Spin-polarized electrons in the n = 1 Landau level at ν = 2/5 with finite-thickness Coulomb repulsion: bounds in the thermodynamic limit

Spin-polarized electrons are restricted to the n = 1 Landau level of the infinite plane, at filling ν = 2/5. In units of the magnetic length ℓ and e²/ℓ, the potential's Fourier transform is 2πf(q)/q with f = (8 + (9/2) q + (3/4) q²)/[8(1 + (1/2) q)³], the level's form factor is F(q) exp(−q²/4) with F = 1 − (1/2) q², and a uniform background cancels the q = 0 term. Bound e, the least energy per particle of a translation-invariant state.

Bounds are rounded outwards (lower ones down, upper ones up). Gaps come from the printed numbers.

A full level has the exchange energy −X, with X = ½∫ f F² exp(−q²/2) dq ≈ 0.28194 (rounded up), and uniform Hartree–Fock has e₀ = −νX ≈ −0.1128. Fourier components b_G of the local filling add Σ b_G² U(G)/(2ν), where U is the direct minus the exchange potential. These periodic states (the crystals are triangular), averaged over translations, bound e from above. Each shows its first shells with |b_G| > 0.002, with U at the unrounded G, and r collects the other shells and the rounding.
Stripes of wave number 1.25, G ≈ 1.25, 2.50, 3.75: e₀ + (5/4)·[2·0.303²·(−0.434) + 2·0.094²·(−0.357) + 2·0.062²·(−0.279) + r] ≤ −0.227, with r ≈ −0.00324.
Electron crystal, G ≈ 1.70, 2.95, 3.41: e₀ + (5/4)·[6·0.193²·(−0.403) + 6·0.048²·(−0.334) + 6·0.018²·(−0.304) + r] ≤ −0.232, with r ≈ −0.0002.
Two-electron bubbles, G ≈ 1.20, 2.09, 2.41: e₀ + (5/4)·[6·0.177²·(−0.432) + 6·0.012²·(−0.375) + 6·0.042²·(−0.361) + r] ≤ −0.2350, with r ≈ −0.01245.
Three-electron bubbles, G ≈ 0.98, 1.70, 1.97: e₀ + (5/4)·[6·0.174²·(−0.386) + 6·0.019²·(−0.403) + 6·0.047²·(−0.382) + r] ≤ −0.223, with r ≈ −0.0127.

The pair projector on relative angular momentum m has the Fourier transform 4π L_m(q²) exp(−q²/2), with Laguerre's L_m. A positive-definite interaction costs at least its Hartree energy less its self-energy, which for that projector is ν − (−1)^m per particle. Pairs with even m don't occur, so their energies can be changed freely, and the others can be lowered. So add any pair energies w_m with w_m ≤ 0 for odd m and P(q) = f F² + 2q Σ w_m L_m(q²) ≥ 0 for q ≥ 0. Then e ≥ −X − (3/5) Σ_even w_m + (7/5) Σ_odd w_m.
With w₀, …, w₄ = −0.025, 0, −0.024, −0.005, 0, Σ w_m L_m(x) = −0.054 + 0.063 x − 0.039 x²/2! + 0.005 x³/3!, at x = q². An exact root count shows P ≥ 0, with local minima of 0.00099 at q ≈ 1.46 and 0.014 at q ≈ 3.02. So e ≥ −0.28194 + (−3/5)·(−0.049) + (7/5)·(−0.005) ≥ −0.2596.

The table gives the best such bound, with w_m to six places, as more m are used, so its rows are separate certificates that can beat the more coarsely rounded working above. It also describes the dual optimum (uncertified): the rings where P = 0, which carry all its structure factor, and its pairs per particle in each channel, which would be 4/5 without correlations.
m ≤ | e ≥ | gap | first rings, q | pairs, m = 1, 3, … | time
0 | −0.2820 | 38% | – | – | 70 ms
2 | −0.2820 | 38% | – | – | 0.2 s
4 | −0.2593 | 20% | 1.46, 3.01 | 0.38, 0 | 0.4 s
6 | −0.2588 | 19% | 1.52, 2.98, 3.62 | 0.30, 0, 2.70 | 0.2 s
8 | −0.2588 | 19% | 1.52, 2.98, 3.62 | 0.30, 0, 2.71, 1.23 | 0.2 s
12 | −0.2587 | 19% | 1.50, 2.89, 3.46 | 0.32, 0, 2.58, 0.94 | 0.2 s
20 | −0.2587 | 19% | 1.50, 2.84, 3.20 | 0.32, 0, 2.54, 0.93 | 0.6 s
32 | −0.2587 | 19% | 1.49, 2.83, 3.14 | 0.33, 0, 2.45, 1.10 | 1 s
So −0.2587 ≤ e ≤ −0.2350, with the lower bound from the row m ≤ 12, whose own certificate isn't printed. Gaps are shares of e₀ − (−0.2350) = 0.1222, and include the trial state's error.

Other fillings, with m ≤ 20:
ν | e ≥ | e ≤ | best state tried
1/6 | −0.2268 | −0.2154 | electron crystal
1/4 | −0.2469 | −0.2270 | electron crystal
1/3 | −0.2545 | −0.2301 | electron crystal
1/2 | −0.2643 | −0.2414 | two-electron bubbles